Two electrons in an elliptic quantum dot

Two electrons in a trap with frequencies 1 and 2.5 have the relative Hamiltonian H = p² + ¼[x² + 6.25y²] + λ/r on ℝ², in oscillator units, with λ = 2. E₁ ≤ E₂ ≤ … are its singlet levels that are even in x and even in y.

Bounds, including ρ, are rounded outwards (lower ones down, upper ones up). Gaps come from the printed numbers.

At λ = 0, the levels (i + ½) + 2.5(j + ½), with i even and j even, begin with 1.75 at (0, 0), 3.75 at (2, 0), 5.75 at (4, 0), 6.75 at (0, 2) and 7.75 at (6, 0). The tangent 2/r ≥ 3/1.69 − r²/1.69³ takes 0.8287 off each squared trap frequency, leaving modes 0.4139 and 2.3284. So E₁ ≥ 3.146 from 1.7751 + 0.5 × 0.4139 + 0.5 × 2.3284 and E₂ ≥ 3.974 from 1.7751 + 2.5 × 0.4139 + 0.5 × 2.3284.

Trial functions are rᵏ cos lθ exp(−0.4r²), with θ the angle from the x axis and |l| ≤ k ≤ D, where the two lowest powers of l = 0 enter only as 1 + λr to keep ⟨H²⟩ finite. H sends rᵏ to (l² − k²)rᵏ⁻² + λrᵏ⁻¹ + (1.6k + 1.6)rᵏ + (0.9225 − 1.3125 cos²θ)rᵏ⁺², and between l = 0, 2 and 4, cos²θ has diagonal 1/2, 1/2, 1/2 and couplings √(1/8) and 1/4.

Levels rise with λ, and if Eₙ₊₁ ≥ ρ, a state with mean η < ρ and variance σ² proves Eₙ ≥ η − σ²/(ρ − η). So start from E₅ ≥ 7.75, and raise λ while the Ritz value of E₄ (D = 28) stays under that.
λ | Ritz values just below η | η − σ²/(ρ − η) | from here on
1.1 | 3.08, 4.65, 6.42 | 7.6733 − (1.6×10⁻¹⁰)/(7.75 − 7.6733) | E₄ ≥ 7.673

At λ = 2, take ρ = 7.673. On the lowest three Ritz vectors, each negative eigenvalue μ of H − ρ against (H − ρ)² gives one of Lehmann's lower bounds ρ + 1/μ, from E₃ down. E₁'s gap is relative to its Coulomb shift 2.06.
D | functions | E₃ | E₂ | E₁ | σ² for E₁ | gap | time
4 | 8 | [5.36, 7.92] | [3.80, 5.55] | ≤ 3.828 | 0.12 | – | 8 ms
6 | 15 | [5.48, 7.22] | [4.03, 5.37] | [3.767, 3.810] | 0.019 | 2.1% | 10 ms
8 | 24 | [6.32, 7.01] | [5.293, 5.330] | [3.80737, 3.80805] | 0.0022 | 0.033% | 10 ms
12 | 48 | [6.919, 6.944] | [5.32380, 5.32417] | [3.8078795, 3.8078842] | 1.8×10⁻⁵ | 0.00023% | 30 ms
16 | 80 | [6.94186, 6.94225] | [5.3241161, 5.3241195] | [3.807883254, 3.807883282] | 1.1×10⁻⁷ | 1.4×10⁻⁶% | 50 ms
For E₁ alone, ρ = 3.974 would have served too. E₁'s trial state has weights 0.7338, 0.2419, 0.0224, 0.0017, 0.0001 in l = 0, 2, 4, 6, 8, and under 0.0001 in each other l.